Seven quantum particles joined as a network of 10 bonds: bounds from springs

Seven distinguishable particles of mass 1 move in the three-dimensional continuum at zero total momentum. They are bonded along 12, 13, 23, 24, 25, 27, 34, 45, 56, 67, and H = Σpᵢ²/2mᵢ + Σ_bonds v(r), with ħ = 1. Bound the ground-state energy E for v = −1/r and v = r.

Bounds are rounded outwards (lower ones down, upper ones up), and the constants in their formulas in the safe direction. Percentages come from the printed numbers.

If the kinetic energy is at least Σap², with each p conjugate to its bond, then E is at least the sum of the lowest levels e(a) of ap² + v. The naive split divides each particle's 1/2m equally among its bonds. Any springs kr²/2 on the bonds give a split that wastes nothing: if their ground state has ⟨r²⟩ = (3/2)D on a bond, then a = kD²/2 and p = Σₗ⟨rₗ·r⟩pₗ/⟨r²⟩ (optimized Hall–Post). In the tables D, a and e are rounded down in turn, and sums count each bond of a row. For k = 1 the normal modes' z = ω² solve (z − 2)(z⁵ − 18z⁴ + 122z³ − 384z² + 547z − 266) = 0, and are 0.975, 2, 2.68, 3.61, 4.60, 6.14, so Σω = ΣD ≈ 10.56.
bonds | naive a | D | a
12 | 1/4 + 1/10 = 7/20 | 1.055639 | 0.557186
13 | 1/4 + 1/6 = 5/12 | 1.099593 | 0.604552
23 | 1/10 + 1/6 = 4/15 | 0.943006 | 0.444630
24 | 1/10 + 1/6 = 4/15 | 0.938170 | 0.440081
25 | 1/10 + 1/6 = 4/15 | 0.970939 | 0.471361
27 | 1/10 + 1/4 = 7/20 | 1.114239 | 0.620764
34 | 1/6 + 1/6 = 1/3 | 1.041380 | 0.542236
45 | 1/6 + 1/6 = 1/3 | 1.046871 | 0.547969
56 | 1/6 + 1/4 = 5/12 | 1.158193 | 0.670705
67 | 1/4 + 1/4 = 1/2 | 1.191885 | 0.710294

For v = −1/r, scaling gives e(a) = −0.25/a. The best springs obey k ∝ 1/D^(3/2), solved by iteration (0.06 s) and rounded.
bond | naive e | e at k = 1 | tuned k | D | a | e
12 | −0.7143 | −0.4487 | 0.73 | 1.2227 | 0.5456 | −0.4583
13 | −0.6000 | −0.4136 | 0.68 | 1.2865 | 0.5627 | −0.4443
23 | −0.9375 | −0.5623 | 0.97 | 1.0119 | 0.4966 | −0.5035
24 | −0.9375 | −0.5681 | 1 | 0.9920 | 0.4920 | −0.5082
25 | −0.9375 | −0.5304 | 0.87 | 1.0893 | 0.5161 | −0.4845
27 | −0.7143 | −0.4028 | 0.54 | 1.4995 | 0.6070 | −0.4119
34 | −0.7500 | −0.4611 | 0.83 | 1.1256 | 0.5257 | −0.4756
45 | −0.7500 | −0.4563 | 0.78 | 1.1700 | 0.5338 | −0.4684
56 | −0.6000 | −0.3728 | 0.48 | 1.6228 | 0.6320 | −0.3956
67 | −0.5000 | −0.3520 | 0.42 | 1.7653 | 0.6544 | −0.3821
Summing over bonds gives E ≥ −7.4411 (naive), −4.5681 (k = 1) and −4.5324 (tuned k). Parabolas α + 0.0917 kr²/2 that touch v lie above it, so envelope theory gives Σα + (3/2)Σω ≤ −6.0409 + 13.2990 × √0.0917, and E ≤ −2.0136. A Gaussian with variances sD has ⟨H⟩ ≤ 3.3248/s − 7.1517/√s, so E ≤ −3.8458 at s = 0.864. Write it as exp(−ρ²/4s). Any function of this hyperradius ρ sees at most −0.73885∇² − 29.056/ρ in 18 dimensions, the operator that reproduces those terms, so E ≤ −3.9538.
Thus −4.5324 ≤ E ≤ −3.9538. Relative to the best upper bound, the three splits fall short by 88%, 16% and 15%, and the envelope misses by 49%. Tuning the springs closes 6% of the gap left at k = 1.

For v = r, scaling gives e(a) ≥ 2.3381 a^(1/3). The best springs obey k ∝ 1/√D, solved by iteration (0.06 s) and rounded.
bond | naive e | e at k = 1 | tuned k | D | a | e
12 | 1.647 | 1.92396 | 0.93 | 1.091733 | 0.554224 | 1.92054
13 | 1.746 | 1.97700 | 0.91 | 1.142062 | 0.593459 | 1.96483
23 | 1.504 | 1.78455 | 1 | 0.957988 | 0.458870 | 1.80340
24 | 1.504 | 1.77844 | 1 | 0.950624 | 0.451842 | 1.79414
25 | 1.504 | 1.81962 | 0.98 | 0.992795 | 0.482964 | 1.83443
27 | 1.647 | 1.99452 | 0.9 | 1.172325 | 0.618455 | 1.99204
34 | 1.621 | 1.90659 | 0.95 | 1.062766 | 0.536498 | 1.89984
45 | 1.621 | 1.91329 | 0.94 | 1.073861 | 0.541993 | 1.90631
56 | 1.746 | 2.04663 | 0.88 | 1.228437 | 0.663985 | 2.03977
67 | 1.855 | 2.08613 | 0.86 | 1.276454 | 0.700613 | 2.07661
Summing over bonds gives E ≥ 16.395 (naive), 19.23073 (k = 1) and 19.23191 (tuned k). Parabolas α + 0.789 kr²/2 that touch v lie above it, so envelope theory gives Σα + (3/2)Σω ≤ 6.795 + 15.284 × √0.789, and E ≤ 20.372. A Gaussian with variances sD has ⟨H⟩ ≤ 3.8210/s + 16.679 √s, so E ≤ 19.288 at s = 0.594. Functions of its hyperradius see at most −0.84912∇² + 3.9863 ρ in 18 dimensions, so E ≤ 19.276.
Thus 19.23191 ≤ E ≤ 19.276. Relative to the best upper bound, the three splits fall short by 15%, 0.23% and 0.23%, and the envelope misses by 5.7%. Tuning the springs closes 3% of the gap left at k = 1.